Quantum Max Cut on a tree with 9 vertices

On 9 qubits, hᵢⱼ = (1 − SWAPᵢⱼ)/2 projects on a singlet. Bound the top eigenvalue λ of Σ hᵢⱼ over the 8 edges 1–2, 2–3, 2–5, 3–4, 5–6, 6–7, 7–8, 8–9.

Bounds are rounded outwards (lower ones down, upper ones up). Percentages come from the printed bounds, and the share of λ that the matching achieves is rounded down.

Any state's score bounds λ from below. A maximum cut, {1,3,5,7,9} | {2,4,6,8}, takes every edge, and scores 8/2 as a product state. Singlets on the matching 2–5, 3–4, 6–7, 8–9 leave 1/4 on the other edges, and score 4 + 4/4 = 5.

From above, a star of d edges has Σh ≤ (d+1)/2, so the positive parts of 2⟨h⟩ − 1 form a fractional matching. Its dual, yᵢ + yⱼ ≥ 1 with y = 1 on {2,3,6,8} (0 elsewhere), gives λ ≤ (8 + 4)/2 = 6.

Squares of Hermitian operators are nonnegative, and expand by h² = h and {hᵢⱼ, hᵢₖ} = (hᵢⱼ + hᵢₖ − hⱼₖ)/2.
  (5 − 3(h₁₂ + h₂₅) − h₂₃)² = 25 − 15(h₁₂ + h₂₅) − 6h₂₃ − 1.5(h₁₃ + h₃₅) − 4.5h₁₅, weight 4
  (5 − 2h₂₃ − 4h₃₄)² = 25 − 12h₂₃ − 20h₃₄ − 4h₂₄, weight 3
  (3 − 2(h₅₆ + h₆₇))² = 9 − 6(h₅₆ + h₆₇) − 2h₅₇, weight 10
  (3 − 2(h₇₈ + h₈₉))² = 9 − 6(h₇₈ + h₈₉) − 2h₇₉, weight 10
The weighted sum is ≥ 0, with constant 4×25 + 3×25 + 10×9 + 10×9 = 355. Dropping non-edges, each coefficient of −h should reach 60:
  1–2: 4×15 = 60
  2–3: 4×6 + 3×12 = 60
  2–5: 4×15 = 60
  3–4: 3×20 = 60
  5–6: 10×6 = 60
  6–7: 10×6 = 60
  7–8: 10×6 = 60
  8–9: 10×6 = 60
So λ ≤ 355/60 < 5.9167.

Diagonalization certifies 5.69411 ≤ λ ≤ 5.69412. Measured from the lower end, the stars are 5.4% off and these squares 3.9%. At level k of a hierarchy, a semidefinite program finds the best sum of squares of degree-k polynomials in Paulis or swaps:
  Pauli level 1 (36 moments): λ ≤ 8.0001, 40% off
  swap level 1 (414 moments, 0.1 s): λ ≤ 5.7297, 0.63% off
  Pauli level 2 (414 moments, 0.2 s): λ ≤ 5.6973, 0.056% off
  swap level 1 plus products of two edges (671 moments, 0.4 s): λ ≤ 5.69421, 0.0018% off

Uncertified ⟨h⟩ at swap level 1 (in brackets, the top eigenstate): 0.79 (0.82) on 1–2, 0.49 (0.48) on 2–3, 0.61 (0.58) on 2–5, 0.93 (0.94) on 3–4, 0.72 (0.72) on 5–6, 0.72 (0.71) on 6–7, 0.61 (0.60) on 7–8, 0.85 (0.86) on 8–9. The relaxation puts 4.015 on the 10 pairs within {1…5}, where a total spin ≥ 1/2 allows (5 − 1)(5 + 3)/8 = 4. That constraint alone gives 5.7277, closing 6% of the gap.

Total spin 9/2 scores 0. For each lower total spin S, the top eigenvalue, and its bound from swap level 1 with ⟨hS²⟩ = S(S+1)⟨h⟩ imposed:
  S = 7/2, irrep [8,1], dimension 9 − 1 = 8: 2.173; bound 2.174
  S = 5/2, irrep [7,2], dimension 36 − 9 = 27: 3.928; bound 4.009
  S = 3/2, irrep [6,3], dimension 84 − 36 = 48: 5.006; bound 5.175
  S = 1/2, irrep [5,4], dimension 126 − 84 = 42: 5.694; bound 5.729
Only S = 1/2 has a bound reaching λ.

By the printed squares alone, the matching achieves 5/5.9167 ≥ 84.5% of λ.